The order of the levels of a power plus a logarithm

In the continuum in three dimensions, H = −∇² + V(r) (ħ = 1, mass ½), with V(r) = r + 0.2 ln r. A level's label starts with its number of radial nodes plus one. In what order do the lowest levels come, and how short a proof does each step have?

Bounds are rounded outwards (lower ones down, upper ones up), and each staircase's heights away from the curve that it bounds, sometimes with an extra margin. Gaps between levels come from the printed numbers.

At a fixed energy ε, w = √r times the radial function obeys w″ = Qw in the variable ln r, with Q = (ℓ + ½)² + r²(V − ε). By Sturm's theorem its zeros count the sector's levels below ε, and raising Q can only remove zeros. So a staircase above Q can prove that one level is below ε, and a staircase below Q that the next is above. The table lists consecutive levels from a validated integration, with the running number of states, not counting spin. It then gives the uncertified kinetic energy, the gap to the next level, between the middles of their intervals and relative to the lower one's kinetic energy, a separating ε, and the fewest steps found for the two staircases, with at most 60 each and round radii.

level | E between | states | ⟨T⟩ | gap | ε | steps
1s | 2.3999 and 2.4000 | 1 | 0.847 | 131% | 3 | 6 + 3
1p | 3.506 and 3.507 | 4 | 1.19 | 63% | 3.9 | 8 + 12
2s | 4.253 and 4.254 | 5 | 1.43 | 13% | 4.39 | 46 + 32
1d | 4.445 and 4.446 | 10 | 1.48 | 44% | 4.8 | 8 + 12
2p | 5.094 and 5.095 | 13 | 1.70 | 11% | 5.23 | 34 + 28
1f | 5.284 and 5.285 | 20 | 1.75 | 26% | 5.4 | 18 + 19
3s | 5.743 and 5.744 | 21 | 1.91 | 6.8% | – | none found
2d | 5.873 and 5.874 | 26 | 1.94 | 9.5% | 6 | 33 + 25
1g | 6.057 and 6.058 | 35 | 2.00 | – | – | –

Three of these pairs of staircases are written out below. On a step of height ±k², let a be k times its length in ln r. Then y = w′/w becomes k(y + k tanh a)/(k + y tanh a) for +k², and k(y − k tan a)/(k + y tan a) for −k². A finite first step starts w at y = k, and the last step adds a zero if it's entered with y < −k. A wall is an infinitely high step, which starts w at zero or ends the count. Each row gives the radius where a step ends, its height (proved in interval arithmetic), a, the new y and the zeros so far. The proof itself uses unrounded a and y.

For 1p < 3.9, Q = 2.25 − 3.9r² + r³ + 0.2r² ln r, and a staircase above Q must give at least one zero:
r | height | a | y | zeros
0.83 | 2.26 | – | 1.503 | 0
1.2 | 0.11 | 0.1223 | 0.9950 | 0
1.5 | −1.58 | 0.2805 | 0.5154 | 0
1.85 | −2.96 | 0.3608 | −0.1202 | 0
2.9 | −4.34 | 0.9365 | −3.203 | 0
3.6 | 1.69 | 0.2811 | −8.757 | 0
5.1 | 41.94 | 2.256 | 7.502 | 1
∞ | wall | – | – | 1

For 2s > 3.9, Q = 0.25 − 3.9r² + r³ + 0.2r² ln r, and a staircase below Q must give at most one zero:
r | height | a | y | zeros
0.155 | 0.15 | – | 0.3873 | 0
0.31 | −0.12 | 0.2401 | 0.2375 | 0
0.45 | −0.49 | 0.2609 | 0.04641 | 0
0.59 | −0.94 | 0.2626 | −0.2115 | 0
0.77 | −1.64 | 0.3410 | −0.7074 | 0
0.98 | −2.56 | 0.3859 | −1.655 | 0
1.25 | −3.83 | 0.4762 | −4.724 | 0
3.2 | −7.39 | 2.555 | −1.355 | 1
3.6 | −4.54 | 0.2510 | −2.272 | 1
4.1 | −0.32 | 0.07357 | −3.286 | 1
5 | 8.35 | 0.5735 | −4.353 | 1
∞ | 35.79 | – | k ≈ 5.982 | 1

For 1d < 4.8, Q = 6.25 − 4.8r² + r³ + 0.2r² ln r, and a staircase above Q must give at least one zero:
r | height | a | y | zeros
1.2 | 6.26 | – | 2.502 | 0
1.65 | 1.12 | 0.3370 | 1.610 | 0
2 | −2.05 | 0.2754 | 0.9145 | 0
2.4 | −4.39 | 0.3820 | 0.06188 | 0
3.5 | −6.56 | 0.9663 | −3.523 | 0
4.2 | 0.73 | 0.1558 | −9.347 | 0
5.8 | 51.72 | 2.321 | 8.340 | 1
∞ | wall | – | – | 1

For 2p > 4.8, Q = 2.25 − 4.8r² + r³ + 0.2r² ln r, and a staircase below Q must give at most one zero:
r | height | a | y | zeros
0.53 | 1 | – | 1.000 | 0
0.77 | −0.2 | 0.1670 | 0.6714 | 0
0.97 | −1.4 | 0.2732 | 0.2933 | 0
1.15 | −2.6 | 0.2745 | −0.1529 | 0
1.3 | −3.6 | 0.2326 | −0.6142 | 0
1.5 | −5 | 0.3200 | −1.491 | 0
1.8 | −7.1 | 0.4858 | −4.113 | 0
3.8 | −12 | 2.588 | −1.139 | 1
4.2 | −8.4 | 0.2901 | −2.270 | 1
4.7 | −3.3 | 0.2043 | −3.572 | 1
5.4 | 6.8 | 0.3620 | −5.083 | 1
∞ | 29.5 | – | k ≈ 5.431 | 1

For 1f < 5.4, Q = 12.25 − 5.4r² + r³ + 0.2r² ln r, and a staircase above Q must give at least one zero:
r | height | a | y | zeros
1.2 | 12.26 | – | 3.501 | 0
1.55 | 6.26 | 0.6403 | 2.745 | 0
1.8 | 3.22 | 0.2683 | 2.295 | 0
2 | 0.97 | 0.1038 | 1.931 | 0
2.2 | −0.79 | 0.08471 | 1.567 | 0
2.4 | −2.47 | 0.1367 | 1.188 | 0
2.6 | −4.02 | 0.1605 | 0.7876 | 0
2.8 | −5.38 | 0.1719 | 0.3635 | 0
3 | −6.51 | 0.1760 | −0.08813 | 0
3.7 | −7.37 | 0.5693 | −1.864 | 0
4 | −5.71 | 0.1863 | −2.714 | 0
4.3 | −2.69 | 0.1186 | −3.624 | 0
4.6 | 1.79 | 0.09023 | −4.633 | 0
4.9 | 7.88 | 0.1774 | −5.829 | 0
5.3 | 18.82 | 0.3404 | −7.876 | 0
5.9 | 42.02 | 0.6952 | −14.76 | 0
7.4 | 143.7 | 2.715 | 13.04 | 1
∞ | wall | – | – | 1

For 3s > 5.4, Q = 0.25 − 5.4r² + r³ + 0.2r² ln r, and a staircase below Q must give at most two zeros:
r | height | a | y | zeros
0.09 | 0.2 | – | 0.4472 | 0
0.16 | 0.1 | 0.1819 | 0.4018 | 0
0.25 | −0.1 | 0.1411 | 0.3023 | 0
0.35 | −0.4 | 0.2128 | 0.1502 | 0
0.47 | −0.9 | 0.2797 | −0.1170 | 0
0.57 | −1.4 | 0.2282 | −0.4010 | 0
0.68 | −2 | 0.2495 | −0.8208 | 0
0.79 | −2.7 | 0.2464 | −1.411 | 0
0.95 | −3.8 | 0.3595 | −2.945 | 0
1.15 | −5.4 | 0.4440 | −10.20 | 0
1.85 | −11.5 | 1.612 | 0.9733 | 1
2.15 | −14.1 | 0.5643 | −1.206 | 1
2.45 | −16.4 | 0.5290 | −4.326 | 1
4.1 | −20.1 | 2.308 | 0.2947 | 2
4.5 | −16.9 | 0.3827 | −1.322 | 2
4.8 | −11.9 | 0.2226 | −2.303 | 2
5.3 | −6.4 | 0.2507 | −3.847 | 2
6 | 6.8 | 0.3235 | −5.628 | 2
∞ | 34.7 | – | k ≈ 5.891 | 2